Proving Temple's hypothesis for ¹Σ⁺, ³Σ⁺ and ³Π in He₃H⁵⁺ (line, R = 1.25 bohr)

Two electrons move in the continuum around fixed nuclei: He(1), He(2), He(3) and H lie on a line in that order, with spacing R, where R = 1.25. In atomic units Ĥ = h₁ + h₂ + 1/r₁₂, with h = −∇²/2 − 2/r_He(1) − 2/r_He(2) − 2/r_He(3) − 1/r_H. Energies omit the nuclear repulsion, 2/1.25 + 2·4/1.25 + 2/2.5 + 4/2.5 + 2/3.75 ≈ 10.933. The point group is C∞v, of whose rotations about the z axis only multiples of 45° are used to sort the states. In each of the sectors ¹Σ⁺ (totally symmetric), ³Σ⁺ and ³Π (transforming like x), the levels are E₀ ≤ E₁ ≤ …, with each multiplet counted once. How much repulsion must a bound on E₁ keep for Temple's inequality to bound E₀?

Bounds are rounded outwards (lower ones and ρ down, upper ones up). Gaps and widths come from the printed numbers, and the gaps are rounded up.

For a normalized ψ of K symmetrized correlated Gaussians, λ = ⟨Ĥ⟩ is an upper bound and r = (Ĥ − λ)ψ is the residual. If λ < ρ ≤ E₁, then (Ĥ − E₀)(Ĥ − ρ) ≥ 0, which gives Temple's E₀ ≥ λ − ‖r‖²/(ρ − λ). Even with half its kinetic energy, h is certified to stay above −8.4. So with T the electrons' kinetic energy and any s > 0, Ĥ + c ≥ (T + s)/2 for c = 16.8 + s/2. Dividing the product by Ĥ + c discounts the residual's short wavelengths, and gives the weighted bound E₀ ≥ λ − μ(ρ + c)/(ρ − λ) for a certified μ ≥ 2⟨r|(T + s)⁻¹|r⟩. Both norms are rounded up far enough to cover the rounding of λ.

The states of h below −1.17 are counted by the eigenvalues above 1 of its Birman–Schwinger kernel. Expanding that in 2024 Sturmians, with a bound on the rest, shows that eigenvalue number 29 is at most 0.985, so there are only 28: 10×σ + 5×π + 3×δ + φ. Gaussian orbitals |i⟩ approximate those, and 5×σ + 3×π + δ more, marked °, allow for correlation. Bounds on their residuals prove h ≥ Σ eᵢ|i⟩⟨i| − 1.17(1 − P), where P projects on all 41. These are the main ones used below, with their radius about the centre of charge, their mean inverse distance from each kind of centre (which shows where they sit) and their e:

orbital | √⟨r²⟩ | ⟨1/r_He(1)⟩ | ⟨1/r_He(2)⟩ | ⟨1/r_He(3)⟩ | ⟨1/r_H⟩ | e
1σ | 0.934 | 0.81 | 1.78 | 1.13 | 0.47 | −5.789
2σ | 1.35 | 1.07 | 0.93 | 1.46 | 0.60 | −4.874
3σ | 1.58 | 1.47 | 1.19 | 0.84 | 0.50 | −3.972
1π | 1.52 | 0.57 | 0.83 | 0.69 | 0.43 | −3.090
4σ | 2.2 | 0.40 | 0.57 | 0.90 | 1.23 | −2.721
5σ | 2.0 | 0.51 | 0.70 | 0.57 | 0.40 | −2.472
2π | 2.0 | 0.58 | 0.59 | 0.62 | 0.48 | −2.375
6σ | 2.9 | 0.65 | 0.47 | 0.38 | 0.36 | −1.905
7σ | 2.6 | 0.58 | 0.57 | 0.55 | 0.41 | −1.801
3π | 2.8 | 0.42 | 0.51 | 0.45 | 0.39 | −1.784
5π | 3.7 | 0.35 | 0.37 | 0.38 | 0.32 | −1.378
11σ° | 2.6 | 1.08 | 0.68 | 0.60 | 0.63 | −1.036
8π° | 2.6 | 0.53 | 0.70 | 0.83 | 0.45 | −0.593

Without repulsion a configuration has its bare energy, the sum of its e. A state with an electron outside P is only known to lie above −5.789 − 1.17 = −6.959, a ceiling on every bound from these orbitals. Bazley's projection restores part of the repulsion: by Cauchy–Schwarz, 1/r₁₂ is at least the operator that is (Q r₁₂ Q)⁻¹ on a set Q of configurations and 0 elsewhere, so that replacement lowers every level. A bound is set either by an eigenvalue of the matrix inside Q or by something left outside. Q starts from the lowest two configurations. Each later step adds the lowest one outside if that holds the bound down, and otherwise the one that gains most at that step. The first few give a certificate: with their bare energies D on a diagonal and a rounded matrix M ≥ Q r₁₂ Q, completing squares in D + M⁻¹ − x leaves as many negative ones as there are eigenvalues below x. That is done with the exact M⁻¹ and shown rounded, without terms under 0.0005, and rounding M and x can leave it a little below the table's row for the same configurations. The conclusions use each table's last row, and not these short certificates. Each table also shows how far below λ the two bounds on E₀ fall with that ρ, rounded up.

¹Σ⁺ has 15·16/2 (σ⊗σ) + 8·9/2 (π⊗π) + 4·5/2 (δ⊗δ) + 1·2/2 (φ⊗φ) = 167 configurations. With K = 256 (60 s), λ = −10.549350, ‖r‖² = 0.242, s = 2, c = 17.8 and μ = 2.44×10⁻⁵.

added to Q | its bare energy | ρ set by | ρ | ρ − λ | Temple gap | weighted gap
nothing |  | 1σ 2σ | −10.663 | −0.113650 | no bound | no bound
(1σ)² | −5.789 − 5.789 = −11.578 | 1σ 2σ | −10.663 | −0.113650 | no bound | no bound
1σ 2σ | −5.789 − 4.874 = −10.663 | Q's matrix | −9.807 | 0.742350 | 0.326 | 0.000263
1σ 4σ | −5.789 − 2.721 = −8.510 | Q's matrix | −9.782 | 0.767350 | 0.316 | 0.000255
2σ 3σ | −4.874 − 3.972 = −8.846 | Q's matrix | −9.769 | 0.780350 | 0.311 | 0.000252
2σ 5σ | −4.874 − 2.472 = −7.346 | Q's matrix | −9.762 | 0.787350 | 0.308 | 0.000250
1π 2π | −3.090 − 2.375 = −5.465 | 1σ 3σ | −9.761 | 0.788350 | 0.307 | 0.000249
all 167 |  | Q's matrix | −9.688 | 0.861350 | 0.281 | 0.000230

In this order it takes two configurations to lift ρ above λ. For the first three, with x = −9.783:

rows of M | rows of M⁻¹, to four decimals | diagonal of D + M⁻¹ − x
1.175  −0.030  0.063 | 0.8526  0.0161  −0.0210 | −0.9424
−0.030  1.169  −0.321 | 0.0161  0.8897  0.1232 | 0.0097
0.063  −0.321  2.310 | −0.0210  0.1232  0.4506 | 1.7236

The quadratic form is about 1.724(v₃ − 0.012v₁ + 0.071v₂)² − 0.943(v₁ − 0.019v₂)² + 0.0012v₂². Outside Q nothing is below 1σ 3σ at −9.761, so E₁ ≥ −9.783, against the table's −9.782.

³Σ⁺ has 15·14/2 (σ⊗σ) + 8·7/2 (π⊗π) + 4·3/2 (δ⊗δ) = 139 configurations. With K = 256 (60 s), λ = −10.044779, ‖r‖² = 0.217, s = 2, c = 17.8 and μ = 2.05×10⁻⁵.

added to Q | its bare energy | ρ set by | ρ | ρ − λ | Temple gap | weighted gap
nothing |  | 1σ 3σ | −9.761 | 0.283779 | 0.765 | 0.000581
1σ 2σ | −5.789 − 4.874 = −10.663 | 1σ 3σ | −9.761 | 0.283779 | 0.765 | 0.000581
1σ 3σ | −5.789 − 3.972 = −9.761 | Q's matrix | −9.165 | 0.879779 | 0.247 | 0.000202
2σ 4σ | −4.874 − 2.721 = −7.595 | Q's matrix | −9.157 | 0.887779 | 0.245 | 0.000200
1σ 7σ | −5.789 − 1.801 = −7.590 | Q's matrix | −9.153 | 0.891779 | 0.244 | 0.000199
1σ 6σ | −5.789 − 1.905 = −7.694 | Q's matrix | −9.149 | 0.895779 | 0.243 | 0.000198
1σ 11σ° | −5.789 − 1.036 = −6.825 | Q's matrix | −9.146 | 0.898779 | 0.242 | 0.000198
all 139 |  | Q's matrix | −9.113 | 0.931779 | 0.233 | 0.000192

Dropping the repulsion already gives ρ > λ. For the first three, with x = −9.158:

rows of M | rows of M⁻¹, to four decimals | diagonal of D + M⁻¹ − x
1.821  −0.080  −0.070 | 0.5512  0.0290  0.0190 | −0.9538
−0.080  1.683  −0.249 | 0.0290  0.6049  0.0633 | 0.0019
−0.070  −0.249  2.411 | 0.0190  0.0633  0.4219 | 1.9849

The quadratic form is about 1.985(v₃ + 0.010v₁ + 0.032v₂)² − 0.954(v₁ − 0.030v₂)² + 0.0007v₂². Outside Q nothing is below 2σ 3σ at −8.846, so E₁ ≥ −9.158, against the table's −9.157.

³Π has 15·8 (σ⊗π) + 8·4 (π⊗δ) + 4·1 (δ⊗φ) = 156 configurations. With K = 256 (100 s), λ = −8.23361, ‖r‖² = 0.144, s = 5, c = 19.3 and μ = 6.51×10⁻⁵. This ψ also reaches ³Φ, which Bazley's bound puts above −6.959.

added to Q | its bare energy | ρ set by | ρ | ρ − λ | Temple gap | weighted gap
nothing |  | 1σ 2π | −8.164 | 0.06961 | 2.07 | 0.01042
1σ 1π | −5.789 − 3.090 = −8.879 | 1σ 2π | −8.164 | 0.06961 | 2.07 | 0.01042
1σ 2π | −5.789 − 2.375 = −8.164 | 2σ 1π | −7.964 | 0.26961 | 0.535 | 0.00274
2σ 1π | −4.874 − 3.090 = −7.964 | Q's matrix | −7.692 | 0.54161 | 0.266 | 0.00140
1σ 5π | −5.789 − 1.378 = −7.167 | Q's matrix | −7.682 | 0.55161 | 0.262 | 0.00138
1σ 8π° | −5.789 − 0.593 = −6.382 | Q's matrix | −7.675 | 0.55861 | 0.258 | 0.00136
2σ 3π | −4.874 − 1.784 = −6.658 | Q's matrix | −7.670 | 0.56361 | 0.256 | 0.00135
all 156 |  | Q's matrix | −7.655 | 0.57861 | 0.249 | 0.00132

Dropping the repulsion already gives ρ > λ. For the first three, with x = −7.693:

rows of M | rows of M⁻¹, to four decimals | diagonal of D + M⁻¹ − x
1.743  −0.029  −0.002 | 0.5739  0.0081  0.0015 | −0.6121
−0.029  2.093  −0.211 | 0.0081  0.4833  0.0534 | 0.0123
−0.002  −0.211  1.911 | 0.0015  0.0534  0.5292 | 0.2582

The quadratic form is about −0.612(v₁ − 0.013v₂ − 0.002v₃)² + 0.258(v₃ + 0.207v₂)² + 0.0013v₂². Outside Q nothing is below 1σ 3π at −7.573, so E₁ ≥ −7.693, against the table's −7.692.

Below, E₀ is enclosed by λ and the smallest gap. Separate Ritz calculations bound E₁ from above. The width of E₀'s enclosure is given relative to the ionization energy (the ion's ground energy, from a separate trial function, less this level's upper bound: −5.782 + 10.549 = 4.767 for ¹Σ⁺, −5.782 + 10.044 = 4.262 for ³Σ⁺, −5.782 + 8.233 = 2.451 for ³Π).

sector | leading configurations of E₀ → E₁ (uncertified) | E₀ | width | E₁ | E₁ − E₀
¹Σ⁺ | (1σ)² (94%) → 1σ 2σ (94%) | [−10.549580, −10.549350] | 0.0048% | [−9.688, −9.631] | [0.861, 0.919]
³Σ⁺ | 1σ 2σ (98%) → 1σ 3σ (98%) | [−10.044971, −10.044779] | 0.0045% | [−9.113, −9.088] | [0.931, 0.957]
³Π | 1σ 1π (98%) → 1σ 2π (92%) | [−8.23493, −8.23361] | 0.054% | [−7.655, −7.637] | [0.578, 0.598]

The second Ritz value of ψ's Gaussians, −7.620 in ³Π, is above E₁ and would be a false ρ. The lowest triplet is ³Σ⁺, as the same methods give ³Π ≥ −8.23493, ³Δ ≥ −7.264 and at least −6.959 in every other sector.